Temple and Schur bounds for Fe₅ as a sulfide-bridged cubane with a dangling site

Sites 1, 2, 3, 5 are Fe²⁺ (s = 2); site 4 is Fe³⁺ (s = 5/2). H = Σ J Sᵢ·Sⱼ over 7 bonds (model values, cm⁻¹):
J = 250 on 2–4
J = 200 on 1–4, 3–4, 4–5
J = 150 on 1–2, 1–3
J = 100 on 2–3
Bound E(S), the lowest energy of total spin S, and find the ground state's spin.

Bounds are rounded outwards (lower ones down, upper ones up), and the squared elements w and the terms of Schur's sum are rounded up. Errors and differences come from the printed numbers.

With S(…) summing spins, H is H₀ = 100 S₂·S₃ + 150 S₁·S(2,3) + 200 S(1,2,3,5)·S₄ plus V = 50 S₂·S₄. If S(2,3), S(1,2,3) and S(1,2,3,5) have spins a, b and c, H₀ has Kambe's levels ε = −25 a(a+1) + 75 b(b+1) − 100 c(c+1) + 100 S(S+1) − 1925. Also 50 S₂·S₄ ≥ −50×2×(5/2 + 1) = −350.

By Weyl, a sector's nth level is at least its nth ε − 350; ρ is this bound for n = 2. Its first Kambe state has ⟨H⟩ = η ≥ E, where each bond of V adds J × projection factors × the dot product of the groups it joins. V's squared elements w to other states follow from 6j symbols, and only nonzero ones are listed. Temple gives E ≥ η − Σw/(ρ − η) if η < ρ. The Schur complement gives E ≥ L if L < ρ and Σ w/(ε − 350 − L) ≤ η − L.

S = 5/2, 75 multiplets: (a, b, c) = (4, 3, 5) at ε = −3650, (3, 3, 5) at −3450, (2, 3, 5) at −3300, (1, 3, 5) at −3200, …
  η = −3650 + 50×(13/40)×(−15) = −3893.75, and ρ = −3800.
  To (3, 3, 5) at −3450: w = 50²×675/448 < 3767
  To (4, 2, 4) at −3100: w = 50²×1375/1512 < 2274
  To (4, 4, 5) at −3050: w = 50²×33/64 < 1290
  To (3, 2, 4) at −2900: w = 50²×1375/1176 < 2924
  To (3, 4, 5) at −2850: w = 50²×3/448 < 16.75
  To (4, 3, 4) at −2650: w = 50²×1859/3456 < 1345
  To (3, 3, 4) at −2450: w = 50²×275/8064 < 85.26
  To (4, 4, 4) at −2050: w = 50²×11/2688 < 10.24
  To (3, 4, 4) at −1850: w = 50²×1/18816 < 0.1329
  Temple: E ≥ −3893.75 − 11712.3829/93.75 ≥ −4018.7, worse than Weyl's −4000.
  Schur: L = −3934.7 works, as 3767/134.7 + 2274/484.7 + 1290/534.7 + 2924/684.7 + 16.75/734.7 + 1345/934.7 + 85.26/1134.7 + 10.24/1534.7 + 0.1329/1734.7 ≤ 27.97 + 4.7 + 2.42 + 4.28 + 0.03 + 1.44 + 0.08 + 0.01 + 0.01 = 40.94 ≤ 40.95.

S = 3/2, 60 multiplets: (a, b, c) = (4, 2, 4) at ε = −3600, (3, 2, 4) at −3400, (2, 2, 4) at −3250, (1, 2, 4) at −3150, …
  η = −3600 + 50×(5/12)×(−25/2) = −46325/12, between −3860.42 and −3860.41, and ρ = −3750.
  To (3, 2, 4) at −3400: w = 50²×625/448 < 3488
  To (4, 3, 4) at −3150: w = 50²×3125/4032 < 1938
  To (3, 3, 4) at −2950: w = 50²×125/9408 < 33.22
  To (3, 1, 3) at −2900: w = 50²×729/784 < 2325
  To (4, 2, 3) at −2800: w = 50²×375/448 < 2093
  To (3, 2, 3) at −2600: w = 50²×135/3136 < 107.7
  To (4, 3, 3) at −2350: w = 50²×25/3136 < 19.93
  To (3, 3, 3) at −2150: w = 50²×3/21952 < 0.3417
  Temple: E ≥ −3860.42 − 10005.1917/110.41 ≥ −3951.1, worse than Weyl's −3950.
  Schur: L = −3895.9 works, as 3488/145.9 + 1938/395.9 + 33.22/595.9 + 2325/645.9 + 2093/745.9 + 107.7/945.9 + 19.93/1195.9 + 0.3417/1395.9 ≤ 23.91 + 4.9 + 0.06 + 3.6 + 2.81 + 0.12 + 0.02 + 0.01 = 35.43 ≤ 35.48.

S = 7/2, 76 multiplets: (a, b, c) = (4, 4, 6) at ε = −3550, (3, 4, 6) at −3350, (2, 4, 6) at −3200, (4, 3, 5) at −2950, …
  η = −3550 + 50×(17/60)×(−35/2) = −45575/12, between −3797.92 and −3797.91, and ρ = −3700.
  To (3, 4, 6) at −3350: w = 50²×77/64 < 3008
  To (4, 3, 5) at −2950: w = 50²×455/384 < 2963
  To (4, 5, 6) at −2800: w = 50²×49/176 < 696.1
  To (3, 3, 5) at −2750: w = 50²×1625/1152 < 3527
  To (3, 5, 6) at −2600: w = 50²×1/528 < 4.735
  To (4, 4, 5) at −2350: w = 50²×26299/63360 < 1038
  To (3, 4, 5) at −2150: w = 50²×13/640 < 50.79
  To (4, 5, 5) at −1600: w = 50²×49/29040 < 4.219
  To (3, 5, 5) at −1400: w = 50²×1/87120 < 0.0287
  Temple: E ≥ −3797.92 − 11291.8727/97.91 ≥ −3913.3, worse than Weyl's −3900.
  Schur: L = −3833 works, as 3008/133 + 2963/533 + 696.1/683 + 3527/733 + 4.735/883 + 1038/1133 + 50.79/1333 + 4.219/1883 + 0.0287/2083 ≤ 22.62 + 5.56 + 1.02 + 4.82 + 0.01 + 0.92 + 0.04 + 0.01 + 0.01 = 35.01 ≤ 35.08.

Diagonalization certifies −3915.8519 ≤ E(5/2) ≤ −3915.8518. Errors from that upper end, relative to η − E ≈ −3893.75 + 3915.8518 = 22.1018, with Schur and Ritz keeping the lowest Kambe states exactly:
  Weyl: ≥ −4000 (381%)
  Temple: ≥ −4018.7 (465%)
  1 state: ≥ −3934.7 (85%), ≤ −3893.75 (100%)
  2 states: ≥ −3919.4 (16%), ≤ −3906.8 (41%)
  3 states: ≥ −3918.7 (13%), ≤ −3907.6 (37%)
  5 states: ≥ −3916.9 (4.7%), ≤ −3911.4 (20%)
  9 states: ≥ −3916.04 (0.85%), ≤ −3914.5 (6.1%)
  18 states: ≥ −3915.8555 (0.017%), ≤ −3915.823 (0.13%)
Second-order perturbation theory, −3893.75 − 3767/200 − 2274/550 − 1290/600 − 2924/750 − 16.75/800 − 1345/1000 − 85.26/1200 − 10.24/1600 − 0.1329/1800 ≈ −3924.2, is too low by 38% of η − E.

For other spins Weyl gives E(9/2) ≥ −3650 from (4, 5, 7), E(1/2) ≥ −3550 from (3, 1, 3), E(11/2) ≥ −3250 from (4, 6, 8), and no less for the rest. So S = 5/2 is lowest, by between −3895.9 + 3915.8518 = 19.9518 and −3860.41 + 3915.8519 = 55.4419 cm⁻¹.